Ground-state bootstrap of two coupled Kerr oscillators

Bosonic modes a and b have, with no cut-off on the number of quanta,
  H = a†²a² − 3a†a + b†²b² − 3b†b + 0.25a†b†ab + 2(a†b† + ab).
Bound its lowest eigenvalue E₀ on both sides.

Bounds, including derived ones, are rounded outwards (lower ones down, upper ones up). Widths and growth factors come from the printed numbers, and keep two significant digits.

H conserves a†a − b†b. Means are taken in a ground state, averaged over all phase rotations that fix H, (a, b) → (b, a) and complex conjugation, so they are real. The equations of motion are
  [a, H] = 2a†a² + 0.25b†ab − 3a + 2b†
  [b, H] = 0.25a†ab + 2b†b² + 2a† − 3b
Stationarity, ⟨[O, H]⟩ = 0, gives
  O = ab: 2.25⟨a†a²b⟩ + 2.25⟨b†ab²⟩ + 2⟨a†a⟩ − 5.75⟨ab⟩ + 2⟨b†b⟩ + 2 = 0
No operator lowers the ground energy, so ⟨O†[H, O]⟩ ≥ 0:
  O = a: −2⟨a†²a²⟩ − 0.25⟨a†b†ab⟩ + 3⟨a†a⟩ − 2⟨ab⟩ ≥ 0
  O = a†: 2⟨a†²a²⟩ + 0.25⟨a†b†ab⟩ + ⟨a†a⟩ + 2⟨ab⟩ + 0.25⟨b†b⟩ − 3 ≥ 0
  O = a†a: −2⟨ab⟩ ≥ 0
  O = a†b: 1.75⟨a†²b†a²b⟩ − 1.75⟨a†b†²ab²⟩ − 2⟨a†a²b⟩ + 3.5⟨a†b†ab⟩ + 2⟨b†ab²⟩ − 1.75⟨b†²b²⟩ − 4⟨ab⟩ ≥ 0

For a short certificate, H equals −14.7 + Σ v†Gv, where the positive pivots of G's Gaussian elimination show that it is a sum of squares:
  v = (ab, b†b, a†a, a†b†, 1), G = [0.3614, −0.35148, −0.2843, −0.1112, 2.26; −0.35148, 0.7687, −0.239335, 0.07958, −2.067985; −0.2843, −0.239335, 0.94562, 0.1525, −2.104605; −0.1112, 0.07958, 0.1525, 0.04607, −0.75568; 2.26, −2.067985, −2.104605, −0.75568, 14.54517], pivots ≈ 0.36, 0.43, 0.099, 5.1×10⁻⁴, 0.079
    v†Gv = 0.94562a†²a² − 0.1318(a†²b†a + a†a²b) − 0.1112(a†²b†² + a²b²) − 0.0712a†b†ab − 0.2719(a†b†²b + b†ab²) + 0.7687b†²b² − 3.21752a†a + 1.7364(a†b† + ab) − 3.3212b†b + 14.59124
  v = (b², a†b, a†²), G = [0.2313, 0.2719, 0.1112; 0.2719, 0.3212, 0.1318; 0.1112, 0.1318, 0.05438], pivots ≈ 0.23, 0.0016, 1.8×10⁻⁴
    v†Gv = 0.05438a†²a² + 0.1318(a†²b†a + a†a²b) + 0.1112(a†²b†² + a²b²) + 0.3212a†b†ab + 0.2719(a†b†²b + b†ab²) + 0.2313b†²b² + 0.21752a†a + 0.2636(a†b† + ab) + 0.3212b†b + 0.10876
So E₀ ≥ −14.7.

By themselves, squares O†O with O above degree 2 add nothing, since their leading terms can't cancel. They count in the rows that impose both ⟨O†O⟩ ≥ 0 and ⟨O†[H, O]⟩ ≥ 0. The table has the least and greatest ⟨H⟩ that the constraints allow, for all O up to a degree, from exactly checked semidefinite duals. The width between them is relative to 3.38, the best upper bound's gain over the best coherent state, whose energy is about −11.111.

constraints | free moments | lower | upper | width | seconds
squares only | 6 | −14.61 | none | — | 0.03
both, degree 2 | 8 | −14.61 | −6.33 | 2.4 | 0.08
both, degree 3 | 13 | −14.535 | −12.99 | 0.46 | 0.1
both, degree 4 | 19 | −14.489160 | −14.27 | 0.065 | 0.3
both, degree 5 | 26 | −14.48908820 | −14.477 | 0.0036 | 0.7

A trial state with 30 oscillator states a mode gives E₀ ≤ −14.48908819. With constraints left out at degree 5, and a looser tolerance that alone can cost up to 4×10⁻⁸, each bound's distance from the opposite end of the best interval, [−14.48908820, −14.48908819], grows by the factor in brackets:

restriction | lower | upper
O above degree 2 only annihilates | −14.547 (×5.8×10⁶) | −11.65 (×230)
O above degree 2 has at most one creation operator | −14.4941 (×5.0×10⁵) | −14.10 (×32)
no O above degree 2 mixes modes | −14.61 (×1.2×10⁷) | −9.02 (×450)
⟨O†[H, O]⟩ ≥ 0 only to degree 4, stationarity kept | −14.48908821 (×2.0) | −14.34 (×12)
⟨O†O⟩ only to degree 4 | −14.48908843 (×24) | −14.34 (×12)

With ⟨H⟩ at most the trial state's energy, the constraints bound other means, beside uncertified values.

mean of | certified at degree 5 | an optimum with squares only
a†a | [2.52552, 2.52553] | 2.54
a†²a² | [4.60869, 4.60870] | 4.57
a†b† + ab | [−5.16846, −5.16845] | −5.15
a†b†ab | [7.13421, 7.13422] | 7.11

The best coherent state, rounded to a = −1.5 and b = 1.5, gives E₀ ≤ −11.109. On the Fock states |1, 1⟩, |2, 2⟩, |3, 3⟩, |4, 4⟩, |5, 5⟩,
  H = [−5.75, 4, 0, 0, 0; 4, −7, 6, 0, 0; 0, 6, −3.75, 8, 0; 0, 0, 8, 4, 10; 0, 0, 0, 10, 16.25],
and the vector (−0.46, 1, −0.93, 0.49, −0.16) gives E₀ ≤ −14.423. The ratio ⟨a†²a²⟩/⟨a†a⟩² is in [0.7225, 0.7226], so the number distribution is narrower than Poisson's. The covariance of a†a and b†b is positive, in [0.75590, 0.75597].